Klein–Gordon levels of a spinless particle in a half-screened charge, from both sides

In the continuum in three dimensions (ħ = c = 1, unit mass), (E − V)²ψ = (1 − ∇²)ψ with V = −0.1(1 + e^(−0.05r))/r. The less singular solution is taken at r = 0. Bound the lowest positive E for ℓ = 0, ℓ = 1 and ℓ = 2. Errors are relative to the binding energy 1 − E.

Bounds are rounded outwards (lower ones down, upper ones up). Errors come from the printed numbers.

In each sector, and for any φ(r), completing a square gives 1 − ∇² ≥ M = 1 + φ′ + (2ℓ + 2)φ/r − φ². A solution needs (E − V)² ≥ M somewhere, and V ≤ 0, so E ≥ inf L with L = V + √M. From above, a trial energy E < 1 is at or above the level once ⟨(E − V)²⟩ ≥ 1 + ⟨p²⟩ in some state, so any reduced radial function u gives E ≤ ⟨V⟩ + √(1 + ⟨p²⟩ − ⟨V²⟩ + ⟨V⟩²). From a simple start, and with coefficients from convex optimization, each step adds the term that does best and can be rounded and proved in interval arithmetic, with near ties going to the shorter formula. A few of the others, picked by rank, are compared with it, using unrounded and uncertified optima. The tables give L at a few radii, the lower bound's error, and the time to round and prove it. Errors are measured from the middle of a validated node count's interval.

Take ℓ = 0. As V ≥ −0.2/r, N = ½ + √(0.25 − 0.04) ≈ 0.958258 gives E ≥ N/√(N² + 0.04) ≥ 0.9789 (25%).
1. With φ = 0.09/r + 0.193, M = 0.0819/r² + 0.35126/r + 0.962751 and L ≥ 0.9811, tightest at r ≈ 2.2 and ∞.
2. Adding r/(20 + r) removes 92% of the error. That gain would be 96% as large with e^(−0.05r) and 44% with r e^(−0.5r). With φ = 0.0418/r + 0.206 − 0.0224r/(20 + r), M = 0.04005276/r² + 0.3947784/r + 0.957564 − 0.06532736/(20 + r) + 0.0092288r/(20 + r) + 0.0224r/(20 + r)² − 0.00050176r²/(20 + r)² and L ≥ 0.98298, tightest at r ≈ 3.8 and 740.
3. Adding e^(−0.1r) removes 96% of the error. That gain would be 99% as large with r e^(−0.05r) and 47% with r/(1 + r²). With φ = 0.041743/r + 0.22 − 0.0437r/(20 + r) − 0.01566e^(−0.1r), φ′ + 2φ/r = 0.041743/r² + 0.44/r − 0.0874(30 + r)/(20 + r)² + 0.001566(r − 20)e^(−0.1r)/r and L ≥ 0.9831353, tightest at r ≈ 2.9 and 11.
4. Adding r e^(−0.2r) removes 97% of the error. That gain would be 96% as large with 1/(10 + r) and 55% with 1/(1 + r). With φ = 0.041745/r + 0.2147 − 0.033872r/(20 + r) − 0.0105535e^(−0.1r) + 0.0001218r e^(−0.2r), φ′ + 2φ/r = 0.041745/r² + 0.4294/r − 0.067744(30 + r)/(20 + r)² + 0.00105535(r − 20)e^(−0.1r)/r + 0.00002436(15 − r)e^(−0.2r) and L ≥ 0.98314102, tightest at r ≈ 0.77, 4.4 and 12.
A node count gives 0.983141190 < E < 0.983141191.
step | L(0.9) | L(3.1) | L(6.4) | L(11) | L(20) | error | time
1 | 0.9885 | 0.9815 | 0.9828 | 0.9833 | 0.9834 | 12% | 50 ms
2 | 0.98390 | 0.98300 | 0.98306 | 0.98323 | 0.98338 | 0.96% | 0.1 s
3 | 0.9831975 | 0.9831355 | 0.9831391 | 0.9831359 | 0.9831719 | 0.035% | 0.2 s
4 | 0.98314104 | 0.98314107 | 0.98314108 | 0.98314105 | 0.98314330 | 0.0010% | 0.5 s
u = r e^(−0.21r) has ⟨p²⟩ = 0.0441, ⟨V⟩ = −83433/2209000 ≈ −0.0377696 and ⟨V²⟩ ≈ 0.0031707, so the root is about 1.0209583 and E ≤ 0.983189 (0.28%). u = r^0.95 e^(−0.199r) has ⟨p²⟩ ≈ 0.04400111, ⟨V⟩ ≈ −0.03767672 and ⟨V²⟩ ≈ 0.00334895, so the root is about 1.02081913 and E ≤ 0.9831425 (0.0078%). The Schrödinger level, near 0.98419 with its rest mass, is too high by about 6.2%.

Take ℓ = 1. As V ≥ −0.2/r, N = ½ + √(2.25 − 0.04) ≈ 1.98661 gives E ≥ N/√(N² + 0.04) ≥ 0.99497 (131%).
1. With φ = 0.4/r + 0.0706, M = 1.04/r² + 0.22592/r + 0.99501564 and L ≥ 0.9975, tightest at r ≈ 14 and ∞.
2. Adding 1/(50 + r) removes 99% of the error. That gain would be 98% as large with e^(−0.02r). With φ = 0.014/r + 0.0536 + 2.334/(50 + r), M = 0.041804/r² + 0.2128992/r + 0.99712704 + 9.270648/(r(50 + r)) − 0.2502048/(50 + r) − 7.781556/(50 + r)² and L ≥ 0.9978153, tightest at r ≈ 11 and 34.
3. Adding r e^(−0.1r) removes 69% of the error. That gain would be 93% as large with r/(2500 + r²). With φ = 0.023/r + 0.057 + 2.0055/(50 + r) + 0.000328r e^(−0.1r), φ′ + 4φ/r = 0.069/r² + 0.228/r + 2.0055(200 + 3r)/(r(50 + r)²) + 0.0000328(50 − r)e^(−0.1r) and L ≥ 0.9978183, tightest at r ≈ 7.7, 21 and 44.
A node count gives 0.99781967 < E < 0.99781968.
step | L(7) | L(16) | L(28) | L(45) | L(70) | error | time
1 | 0.99962 | 0.99752 | 0.99775 | 0.99782 | 0.99776 | 15% | 40 ms
2 | 0.9978236 | 0.9978171 | 0.9978163 | 0.9978192 | 0.9978557 | 0.20% | 0.1 s
3 | 0.9978188 | 0.9978190 | 0.9978187 | 0.9978184 | 0.9978286 | 0.063% | 0.2 s
u = r² e^(−0.084r) has ⟨p²⟩ = 0.007056, ⟨V⟩ ≈ −0.0056814 and ⟨V²⟩ ≈ 0.0000508, so the root is about 1.0035126 and E ≤ 0.997832 (0.57%). u = r^1.83 e^(−0.0771r) has ⟨p²⟩ ≈ 0.00711942, ⟨V⟩ ≈ −0.00572037 and ⟨V²⟩ ≈ 0.00005403, so the root is about 1.00354278 and E ≤ 0.9978225 (0.13%).

Take ℓ = 2. As V ≥ −0.2/r, N = ½ + √(6.25 − 0.04) ≈ 2.99199 gives E ≥ N/√(N² + 0.04) ≥ 0.99777 (266%).
1. With φ = 0.54/r + 0.0326, M = 2.4084/r² + 0.160392/r + 0.99893724 and L ≥ 0.9993841, tightest at r ≈ 100.
2. Adding r/√(2500 + r²) removes 77% of the error. That gain would be 99.8% as large with r e^(−0.05r). With φ = 0.09/r + 0.0567 − 0.0222r/√(2500 + r²), M = 0.4419/r² + 0.329994/r + 0.99678511 − 0.151404/√(2500 + r²) + 0.00251748r/√(2500 + r²) − 0.00049284r²/(2500 + r²) + 0.0222r²/(2500 + r²)^(3/2) and L ≥ 0.9993886, tightest at r ≈ 25 and 89.
3. Adding r e^(−0.02r) removes 86% of the error. That gain would be 91% as large with r/(40000 + r²). With φ = 0.064/r + 0.05865 − 0.02372r/√(2500 + r²) − 0.00002036r e^(−0.02r), φ′ + 6φ/r = 0.32/r² + 0.3519/r − 0.04744(8750 + 3r²)/(2500 + r²)^(3/2) + 0.0000004072(r − 350)e^(−0.02r) and L ≥ 0.99938973, tightest at r ≈ 47 and 97.
A node count gives 0.9993899085 < E < 0.9993899086.
step | L(30) | L(54) | L(86) | L(130) | L(200) | error | time
1 | 0.9993967 | 0.9993895 | 0.9993852 | 0.9993864 | 0.9993997 | 0.95% | 60 ms
2 | 0.9993893 | 0.9993901 | 0.9993887 | 0.9993905 | 0.9993957 | 0.21% | 0.1 s
3 | 0.99939021 | 0.99938978 | 0.99938976 | 0.99938996 | 0.99939078 | 0.029% | 0.3 s
u = r³ e^(−0.039r) has ⟨p²⟩ = 0.001521, ⟨V⟩ ≈ −0.00136657 and ⟨V²⟩ ≈ 0.00000240, so the root is about 1.00075994 and E ≤ 0.9993934 (0.57%). u = r^2.57 e^(−0.0337r) has ⟨p²⟩ ≈ 0.0015551987, ⟨V⟩ ≈ −0.0013869525 and ⟨V²⟩ ≈ 0.0000026133, so the root is about 1.0007769527 and E ≤ 0.999390001 (0.015%).

Without the node counts, the best bounds above put the steps from one of these levels to the next between 0.0146758 and 0.0146815, and between 0.0015672 and 0.0015718.